Local energies for the spin-1 XXZ model on a graph of five sites and seven bonds

The bonds ⟨ij⟩ are 1–2, 1–3, 1–4, 2–3, 2–4, 3–4, 4–5. H = Σ J [Δ SᵢᶻSⱼᶻ − SᵢˣSⱼˣ − SᵢʸSⱼʸ], in the sector whose total Sᶻ is N below its maximum. Enclose the lowest eigenvalue E₀ for
  (a) N = 3; J = 6 on 1–2, 1–3, 2–3 and 4 elsewhere; Δ = 1/2
  (b) N = 3; J = 2 on 4–5 and 4 elsewhere; Δ = 3

Bounds are rounded outwards (lower ones down, upper ones up). Percentages come from the rounded numbers as printed.

(a) Label each site by its number m of steps down from Sᶻ = 1, and write each coefficient as ψ times the root of the product of the binomial coefficients C(2, m). No off-diagonal element is positive, so by Perron–Frobenius some ground state is nonnegative and has every symmetry. Up to the site permutations (1 2 3) and (1 2), the amplitudes (with their weights) are ψ₁ on 21000 (12), ψ₂ on 20010 (6), ψ₃ on 20001 (6), ψ₄ on 11100 (8), ψ₅ on 11010 (24), ψ₆ on 11001 (24), ψ₇ on 10020 (6), ψ₈ on 10011 (24), ψ₉ on 10002 (6), ψ₁₀ on 00021 (2), ψ₁₁ on 00012 (2). The weight w counts the configurations that share an amplitude, times that product. H is symmetric for the squared norm Σ wψ², and ⟨H⟩ = Σ wψ(Hψ)/Σ wψ². On the amplitudes, H acts as
  (Hψ)₁ = −13ψ₁ − 4ψ₂ − 12ψ₄ − 8ψ₅
  (Hψ)₂ = −8ψ₁ − 3ψ₂ − 4ψ₃ − 24ψ₅ − 4ψ₇
  (Hψ)₃ = −4ψ₂ − ψ₃ − 24ψ₆ − 8ψ₈
  (Hψ)₄ = −18ψ₁ + 2ψ₄ − 12ψ₅
  (Hψ)₅ = −4ψ₁ − 6ψ₂ − 4ψ₄ − 12ψ₅ − 4ψ₆ − 4ψ₇
  (Hψ)₆ = −6ψ₃ − 4ψ₅ − 10ψ₆ − 8ψ₈
  (Hψ)₇ = −4ψ₂ − 16ψ₅ − 15ψ₇ − 8ψ₈
  (Hψ)₈ = −2ψ₃ − 8ψ₆ − 2ψ₇ − 9ψ₈ − 2ψ₉ − 2ψ₁₀
  (Hψ)₉ = −8ψ₈ − 7ψ₉ − 4ψ₁₁
  (Hψ)₁₀ = −24ψ₈ + 3ψ₁₀ − 4ψ₁₁
  (Hψ)₁₁ = −12ψ₉ − 4ψ₁₀ + 9ψ₁₁
The row sums are −37, −43, −37, −28, −34, −28, −43, −25, −19, −25, −7, so E₀ ≥ −43 (Gershgorin).

For any positive ψ, the lowest level is a weighted average of the entry-by-entry ratios Hψ/ψ, as the overlap of ψ with that nonnegative ground state shows. So the least ratio is a lower bound (Barta), while ⟨H⟩ is an upper bound. ψ = (5, 6, 4, 4, 5, 3, 6, 2, 1, 2, 1) gives Hψ = (−177, −218, −116, −142, −168, −90, −210, −68, −27, −46, −11), with ratios of about −35.4, −36.33, −29, −35.5, −33.6, −30, −35, −34, −27, −23, −11. The least gives E₀ ≥ −109/3 ≥ −36.3334, and ⟨H⟩ = (−10620 − 7848 − 2784 − 4544 − 20160 − 6480 − 7560 − 3264 − 162 − 184 − 22)/(300 + 216 + 96 + 128 + 600 + 216 + 216 + 96 + 6 + 8 + 2) ≤ −33.7728.

ψ = (10, 12, 5, 8, 9, 4, 11, 3, 2, 3, 1) gives Hψ = (−346, −396, −173, −272, −312, −130, −381, −101, −42, −67, −27), with ratios of about −34.6, −33, −34.6, −34, −34.67, −32.5, −34.64, −33.67, −21, −22.33, −27. The least gives E₀ ≥ −104/3 ≥ −34.6667, and ⟨H⟩ = (−41520 − 28512 − 5190 − 17408 − 67392 − 12480 − 25146 − 7272 − 504 − 402 − 54)/(1200 + 864 + 150 + 512 + 1944 + 384 + 726 + 216 + 24 + 18 + 2) = −5147/151 ≤ −34.0860.

Hence −34.6667 ≤ E₀ ≤ −34.0860, a gap of 1.9% of the trial energy's depth below the best unsymmetrized configuration (at −3). Numerically (uncertified) E₀ ≈ −34.1588, so the lower bound has 87% of the slack.

(b) Now
  (Hψ)₁ = −14ψ₁ − 4ψ₂ − 8ψ₄ − 8ψ₅
  (Hψ)₂ = −8ψ₁ − 12ψ₂ − 2ψ₃ − 16ψ₅ − 4ψ₇
  (Hψ)₃ = −2ψ₂ − 16ψ₆ − 8ψ₈
  (Hψ)₄ = −12ψ₁ + 6ψ₄ − 12ψ₅
  (Hψ)₅ = −4ψ₁ − 4ψ₂ − 4ψ₄ − 8ψ₅ − 2ψ₆ − 4ψ₇
  (Hψ)₆ = −4ψ₃ − 2ψ₅ + 4ψ₆ − 8ψ₈
  (Hψ)₇ = −4ψ₂ − 16ψ₅ − 26ψ₇ − 4ψ₈
  (Hψ)₈ = −2ψ₃ − 8ψ₆ − ψ₇ + 4ψ₈ − ψ₉ − 2ψ₁₀
  (Hψ)₉ = −4ψ₈ + 22ψ₉ − 4ψ₁₁
  (Hψ)₁₀ = −24ψ₈ − 2ψ₁₁
  (Hψ)₁₁ = −12ψ₉ − 2ψ₁₀ + 36ψ₁₁
The row sums are −34, −42, −26, −18, −26, −10, −50, −10, 14, −26, 22, so E₀ ≥ −50.

ψ = (2, 3, 1, 2, 2, 1, 5, 1, 1, 1, 1) gives Hψ = (−72, −106, −30, −36, −66, −12, −178, −14, 14, −26, 22), with ratios of about −36, −35.33, −30, −18, −33, −12, −35.6, −14, 14, −26, 22. The least gives E₀ ≥ −36, and ⟨H⟩ = (−1728 − 1908 − 180 − 576 − 3168 − 288 − 5340 − 336 + 84 − 52 + 44)/(48 + 54 + 6 + 32 + 96 + 24 + 150 + 24 + 6 + 2 + 2) = −3362/111 ≤ −30.2882.

ψ = (3, 5, 1, 2, 3, 1, 9, 1, 1, 1, 1) gives Hψ = (−102, −170, −34, −60, −102, −14, −306, −18, 14, −26, 22), with ratios −34, −34, −34, −30, −34, −14, −34, −18, 14, −26, 22. The least gives E₀ ≥ −34, and ⟨H⟩ = (−3672 − 5100 − 204 − 960 − 7344 − 336 − 16524 − 432 + 84 − 52 + 44)/(108 + 150 + 6 + 32 + 216 + 24 + 486 + 24 + 6 + 2 + 2) = −98/3 ≤ −32.6666.

Hence −34 ≤ E₀ ≤ −32.6666, a gap of 9.1% of the trial energy's depth below the best unsymmetrized configuration (at −18). Numerically E₀ ≈ −33.6067, so the upper bound has 71% of the slack.